Four protons in the 0h11/2 shell with J = 0 and J = 2 pairing: bounds on the lowest I = 10 level

Four protons occupy one j = 11/2 orbit, a finite basis of 12 states, as in the simplest model of ¹⁵⁰Er on a ¹⁴⁶Gd core. In MeV,
H = −n₀ − n₂,
where n_J counts the pairs of angular momentum J = 0, 2, …, 10. Bound E, the lowest of the three levels with total spin I = 10.

After allowing for any numerical error, bounds are rounded outwards (lower ones down, upper ones up). Gaps and percentages come from the printed numbers.

⟨H⟩ depends only on the mean n_J ≥ 0, so minimizing it under any conditions that every state obeys bounds E from below. There are 4·3/2 = 6 pairs, so E ≥ 6·(−1) = −6. Written as a sum over pairs, I² fixes X = 6 n₂ + 20 n₄ + 42 n₆ + 72 n₈ + 110 n₁₀ at I(I + 1) + 4·2·j(j + 1) = 110 + 286 = 396. These sum rules give −2.54, at n₂ = 33/13 and n₁₀ = 45/13.

The square of the rank-k multipole operator (k = 2, …, 11) can't be negative. Recoupled into pairs, it is G_k = 4 + 2 Σ R_k(J) n_J ≥ 0, with R_k(J) = −12{11/2 11/2 J; 11/2 11/2 k} (a 6j symbol). With v particles unpaired (the seniority), the quasi-spin Casimir gives n₀ = (4 − v)(10 − v)/24. The levels divide into 1 with v = 2 and 2 with v = 4, so n₀ ≤ 2/3.

Of these 11 inequalities the minimum violates one. Each step imposes the violated one that raises the bound most. Bounds come from the unrounded minima.
1. G₃ = 4 − (6006 n₀ + 3198 n₂ − 1058 n₄ − 2730 n₆ + 294 n₈ + 2574 n₁₀)/3003 is −1.67 there. Imposing G₃ ≥ 0 gives E ≥ −1.97, at n₂ = 55/28, n₆ ≈ 0.878 and n₁₀ ≈ 3.16.
Now all 11 hold. The linear program's multipliers give a certificate, in which no term after the first is negative in this sector. Using Σ n_J = 6,
H = −55/28 + (3/8) n₀ + (121/312) n₄ + (57/728) n₈ + (11/32) G₃ + (1/112) (X − 396) ≥ −55/28.
Leaving out one group at a time, the linear program falls to −2.54 without the odd-rank G_k, and can spare seniority or the even-rank G_k.

Trial states in this sector bound E from above. The one of seniority 2, with n_J ≈ 0.67, 0.39, 0.39, 0.90, 1.39, 2.25, gives E ≤ −1.06. One of greatest G₂, with n_J ≈ 0.59, 0.32, 0.73, 0.86, 1.10, 2.40, gives E ≤ −0.91. The best I = 10 vector in 9 determinants (5 ms), with n_J ≈ 0.63, 0.46, 0.19, 0.95, 1.71, 2.06, gives E ≤ −1.09. The best vector's excess of 0.88 MeV over −1.97 comes from the certificate's terms (multiplier times value in the unrounded state), led by (11/32)·1.24 for G₃ (48%), (3/8)·0.631 for n₀ (27%), (57/728)·1.71 for n₈ (15%) and (121/312)·0.189 for n₄ (8%). The other 2% is rounding.

For O of the form a†a†a† (T1) or a†a†a (T2), the three-body terms of O†O + OO† ≥ 0 cancel, which leaves 28 matrix conditions on the n_J, of size ≤ 6. Step 1 violates eight, above all T2 at rank 5/2. That one implies −104 n₀ − 42 n₂ + 193 n₄ + 53 n₆ + 88 n₈ − 43 n₁₀ ≥ 0, where step 1 has −172, and this cut alone gives −1.82. With all 28, a minimum (uncertified) has n_J ≈ 0.00, 1.44, 0.41, 0.59, 1.00, 2.57.
conditions | E ≥ | gap | time
sum rules | −2.54 | 269% | <1 ms
linear program | −1.97 | 163% | 1 ms
+ T1 | −1.97 | 163% | 20 ms
+ T2 | −1.44 | 65% | 40 ms
Gaps to the upper bound are shares of the 0.54 MeV of binding below −0.55, the mean energy of all states. So −1.44 ≤ E ≤ −1.09 MeV, with the lower bound from the T2 row, whose own certificate isn't printed.

Nearby spins have these numbers of levels, two lower bounds and upper bound.
I | levels | linear program | + T1, T2 | E ≤
6 | 4 | −2.58 | −2.02 | −1.57
7 | 2 | −2.45 | −1.91 | −1.01
8 | 4 | −2.31 | −1.77 | −1.46
9 | 2 | −2.15 | −1.62 | −1.18
10 | 3 | −1.97 | −1.44 | −1.09
11 | 1 | −1.77 | −1.26 | −0.32
12 | 2 | −1.56 | −1.05 | −0.81
13 | 1 | −1.33 | −0.83 | 0.01
A further trial vector, of unrestricted spin, puts the ground state at or below −2.08. Run on all 15 possible spins, listed or not, the linear program leaves I ≤ 9 for it, the least bound among the rest being −1.97 at I = 10. Adding T1 and T2 leaves I ≤ 5, the least bound among the rest being −2.02 at I = 6.